Sharing out the kinetic energy in HeH₂³⁺ as a bent triatomic

Nuclei 1–3, of charges 1, 2, 1, are fixed in the xy plane with R₁₂ = 2, R₂₃ = 2 and an angle of 150° at 2, which the x axis bisects. An electron in ℝ³, at distances r₁, r₂, r₃ from them, has H = −½Δ − 1/r₁ − 2/r₂ − 1/r₃ in atomic units. How well do fragments of fewer than 3 nuclei bound its ground energy E from below?

Bounds are rounded outwards (lower ones down, upper ones up). Gaps, and the percentages of them closed, come from the printed bounds.

The point group C₂v makes the sites within {1,3} equivalent. The distances are
site | to 1 | to 2 | to 3
1 | 0 | 2 | 3.86
2 | 2 | 0 | 2

If H is an average of Hamiltonians with charges on fewer sites, E is at least the average of their ground energies, since H's ground state is a trial state for each of these fragments. If each fragment's weight is shared among its images under C₂v, it's enough to match the total charges 2 on {1,3} and 2 on {2}. Single atoms do best with charge 4 each and the weights 1/2 and 1/2, which gives E ≥ −8. For more sites, a search with linear programs picks weights, and charges in steps of 0.25. Pairs are certified in spheroidal coordinates.

With nearest-neighbour pairs:
−½Δ − 2/r₁ − 2/r₂ (sites 2 apart) ≥ −3.185, weight 1
Its images average to H, so E ≥ −3.185.

With all pairs allowed, the search finds nothing better than −3.185.

All 3 nuclei together, with 16 Sturmian shells each, give −3.012 ≤ E ≤ −3.000 in 3.2 s. Gaps are measured from −3.000.
fragments | site sets tried | lower | gap/(−E) | previous gap closed | added time
atoms | 2 | −8 | 167% | – | –
nearest-neighbour pairs | 1 | −3.185 | 6.2% | 96% | 50 ms
all pairs | 2 | −3.185 | 6.2% | 0% | 0.1 s

By weight, the chosen pairs are 2.00 apart, against 2.62 over all 3 pairs. Searching again without one pair and its equivalents takes −3.185 to −4.760 for {1,2}. The pair bound lets each fragment choose its own state, with these uncertified moments:
state | ⟨−½Δ⟩ | ⟨1/r⟩ at 1,3 | ⟨1/r⟩ at 2
{1,2}, charges 2, 2 | 1.75 | 1.23 | 1.23
all 3 | 2.0 | 0.510 | 1.99

The nuclei repel by at least 2.258, so the −3.185 from nearest-neighbour pairs, unlike the atoms' bound, puts this geometry above −2, the energy of He⁺ and 2 distant bare nuclei.